From D towards DQG, one inequality at a time: the phenoxyl radical (C₆H₅O) with C1–O at 1.8 Å, (5e, 4o)

The model geometry is planar C2v, with these bond lengths in Å: C1–O 1.24; C1–C2, C1–C6 1.45; C2–C3, C5–C6 1.37; C3–C4, C4–C5 1.40; C2–H1, C6–H5 1.08; C3–H2, C5–H4 1.08; C4–H3 1.08. Angles: C6–C1–C2 116°, C3–C2–C1 121°, H1–C2–C1 117°, H2–C3–C2 120°. From there C1–O is set to 1.8 Å, the pieces moving rigidly. H is the Coulomb Hamiltonian of 5 electrons in the 4 natural orbitals of a ²B₁ CASSCF/6-31G solution, with 22 inner orbitals (12 a₁, 1 a₂, 2 b₁, 7 b₂) kept full. This finite model is defined by its integrals in double precision, and its lower bounds say nothing about the continuum.

Orbitals (C2v labels; main atomic weights):
1 (b₂): on O; O 2p 86%
2 (a₁): σ(C1–O); O 2p 62%, C1 2p 29%
3 (b₁): O 2pπ
4 (a₁): σ*(C1–O); C1 2p 41%, O 2p 36%

The determinant Φ with occupations |2210⟩ and unpaired spins up lies at −304.7549 hartree. E is H's lowest doublet eigenvalue, in millihartree (mEh) from there, and −E will be called the correlation energy. Starting from the D lower bound, how much does each short violated inequality of type Q or G buy?

Energy bounds are rounded outwards (lower ones down, upper ones up). The gaps and percentages that follow come from the printed numbers, and are rounded up where marked ≤.

⟨H⟩ is linear in the one- and two-electron density matrices (the moments), so its minimum under conditions that every state obeys is a lower bound, here certified in interval arithmetic. The minimizing moments are called the optimum. With annihilators a, occupations n = a†a and their total N, ⟨B†B⟩ ≥ 0 for any linear combination B of monomials aa (D), a†a† (Q) or a†a (G). With S_z = S = 1/2, the sum rules are ⟨X(N↑ − 3)⟩ = ⟨X(N↓ − 2)⟩ = ⟨XS₊⟩ = 0 for X = 1 or a†a.

Full CI (5 ²B₁ functions) gives a state Ψ with the leading weights |2210⟩ 0.9371, |2012⟩ 0.0516, |2111⟩ 0.0109, |0212⟩ 0.0004 and occupations 1.999, 1.886, 1.000, 0.115. Ψ proves E ≤ −51.8486 and is numerically exact, so a lower bound's gap to that is its own slack. D gives E ≥ −514.2, a gap of 892% of the correlation energy, and DQG gives E ≥ −51.8487 (≤ 0.00020%, in 0.1 s). Each step below finds a few monomials that expose a violation in the last optimum, imposes the condition on all their combinations (a small block of its matrix), and minimizes again. Progress is given as a share of the way from D to DQG. Moments are uncertified, and those of the D optimum include the occupations 0.001, 2.022, 2.499, 0.478.

Step 1. The optimum violates G on orbitals 2 [σ(C1–O)] and 3 [O 2pπ]. For B = a†₃↑a₂↓, B†B = n₂↓(1−n₃↑) = n₂↓ − n₂↓n₃↑ has the rounded mean 0.000 in Ψ, but −1.567 in that optimum. Then E ≥ −423.9, up by 90.3, and 20% of the way.

Step 2. The optimum violates G on orbitals 2 [σ(C1–O)] and 3 [O 2pπ]. For B = a†₂↑a₃↓, B†B = (1−n₂↑)n₃↓ = n₃↓ − n₂↑n₃↓ has the rounded mean 0.000 in Ψ, but −0.898 in that optimum. Then E ≥ −377.5, up by 46.4, and 30% of the way.

Step 3. The optimum violates G on orbitals 2 [σ(C1–O)] and 4 [σ*(C1–O)]. Take B₁ = a†₄↑a₂↑ and B₂ = a†₂↓a₄↓.
rounded mean of | Ψ | after step 2
B₁†B₁ = n₂↑(1−n₄↑) = n₂↑ − n₂↑n₄↑ | 0.939 | 0.133
B₂†B₂ = (1−n₂↓)n₄↓ = n₄↓ − n₂↓n₄↓ | 0.053 | 0.041
B₁†B₂ = a†₂↑a₄↑a†₂↓a₄↓ = a†₂↑a†₂↓a₄↓a₄↑ | −0.220 | −0.899
In the last column the cross term's size exceeds the Cauchy–Schwarz limit √(0.133×0.041) = 0.074. For B = B₁ + B₂, ⟨B†B⟩ = 0.133 + 0.041 − 2×0.899 = −1.624, against 0.552 in Ψ. Then E ≥ −330.6, up by 46.9, and 40% of the way.

Step 4. The optimum violates G on orbitals 1 [on O] and 2 [σ(C1–O)]. For B = a†₂↑a₁↓, B†B = n₁↓(1−n₂↑) = n₁↓ − n₁↓n₂↑ has the mean 0.053 in Ψ, but −0.786 in that optimum. Then E ≥ −314.4, up by 16.2, and 43% of the way.

Step 5. The optimum violates G on orbitals 2 [σ(C1–O)], 3 [O 2pπ] and 4 [σ*(C1–O)]. Take B₁ = a†₄↑a₃↑ and B₂ = a†₂↑a₃↑.
rounded mean of | Ψ | after step 4
B₁†B₁ = n₃↑(1−n₄↑) = n₃↑ − n₃↑n₄↑ | 0.939 | 0.145
B₂†B₂ = (1−n₂↑)n₃↑ = n₃↑ − n₂↑n₃↑ | 0.053 | −0.145
B₁†B₂ = −n₃↑a†₂↑a₄↑ | 0.051 | −0.764
The last column's −0.145 for B₂ is already impossible, and the cross term makes it worse. For B = B₁ + B₂, ⟨B†B⟩ = 0.145 − 0.145 − 2×0.764 = −1.528, against 1.094 in Ψ. Then E ≥ −280.8, up by 33.6, and 50% of the way.

Step 6. The optimum violates G on orbitals 2 [σ(C1–O)], 3 [O 2pπ] and 4 [σ*(C1–O)]. Take B₁ = a†₄↓a₃↑ and B₂ = a†₂↓a₃↑.
rounded mean of | Ψ | after step 5
B₁†B₁ = n₃↑(1−n₄↓) = n₃↑ − n₃↑n₄↓ | 0.939 | 0.146
B₂†B₂ = (1−n₂↓)n₃↑ = n₃↑ − n₂↓n₃↑ | 0.053 | −0.134
B₁†B₂ = −n₃↑a†₂↓a₄↓ | −0.051 | −0.687
The last column's −0.134 for B₂ is already impossible, and the cross term makes it worse. For B = B₁ + B₂, ⟨B†B⟩ = 0.146 − 0.134 − 2×0.687 = −1.362, against 0.890 in Ψ. Then E ≥ −231.9, up by 48.9, and 61% of the way.

Step 7. The optimum violates G on orbitals 1 [on O] and 2 [σ(C1–O)]. For B = a†₂↑a₁↑, B†B = n₁↑(1−n₂↑) = n₁↑ − n₁↑n₂↑ has the mean 0.053 in Ψ, but −0.359 in that optimum. Then E ≥ −229.3, up by 2.6, and 62% of the way.

Step 8. The optimum violates G on orbitals 2 [σ(C1–O)], 3 [O 2pπ] and 4 [σ*(C1–O)]. Take B₁ = a†₄↑a₃↓ and B₂ = a†₂↑a₃↓.
rounded mean of | Ψ | after step 7
B₁†B₁ = n₃↓(1−n₄↑) = n₃↓ − n₃↓n₄↑ | 0.000 | 0.161
B₂†B₂ = (1−n₂↑)n₃↓ = n₃↓ − n₂↑n₃↓ | 0.000 | 0.000
B₁†B₂ = −n₃↓a†₂↑a₄↑ | 0.000 | −0.527
In the last column B₂ has a mean square of about zero, which by Cauchy–Schwarz leaves no room for such a cross term. For B = B₁ + B₂, ⟨B†B⟩ = 0.161 + 0.000 − 2×0.527 = −0.893, against 0.000 in Ψ. Then E ≥ −208.1, up by 21.2, and 66% of the way.

Step 9. The optimum violates G on orbitals 1 [on O] and 3 [O 2pπ]. For B = a†₁↑a₃↓, B†B = (1−n₁↑)n₃↓ = n₃↓ − n₁↑n₃↓ has the rounded mean 0.000 in Ψ, but −0.433 in that optimum. Then E ≥ −199.9, up by 8.2, and 68% of the way.

Step 10. The optimum violates G on orbitals 1 [on O] and 2 [σ(C1–O)]. Take B₁ = a†₂↑a₁↓ and B₂ = a†₁↑a₂↓.
rounded mean of | Ψ | after step 9
B₁†B₁ = n₁↓(1−n₂↑) = n₁↓ − n₁↓n₂↑ | 0.053 | 0.000
B₂†B₂ = (1−n₁↑)n₂↓ = n₂↓ − n₁↑n₂↓ | 0.000 | −0.041
B₁†B₂ = a†₁↓a₂↑a†₁↑a₂↓ = −a†₁↑a†₁↓a₂↓a₂↑ | −0.004 | 0.284
The last column's −0.041 for B₂ is already impossible, and the cross term makes it worse. For B = B₁ − B₂, ⟨B†B⟩ = 0.000 − 0.041 − 2×0.284 = −0.609, against 0.061 in Ψ. Then E ≥ −199.4, up by 0.5, and 68% of the way.

Some later steps, taken in the same way:
step | type | the block's lowest eigenvalue | E ≥ | of the way | gap over −E
15 | Q | −0.19 | −124.9 | 84% | 141%
20 | Q | −0.21 | −95.4 | 91% | 84%
30 | Q | −0.038 | −64.6 | 97% | 25%
40 | Q | −0.0064 | −53.3 | 99.7% | 2.8%

At step 10, withdrawing the block of step 1, 2, 3, 4, 5, 6, 7, 8, 9 or 10 would cost under 0.1, under 0.1, 77.7, under 0.1, 30.2, 22.8, 1.6, 28.8, 7.5 or 0.5 mEh. After step 40, the whole matrices still have an eigenvalue of −0.012 in Q and −0.017 in G.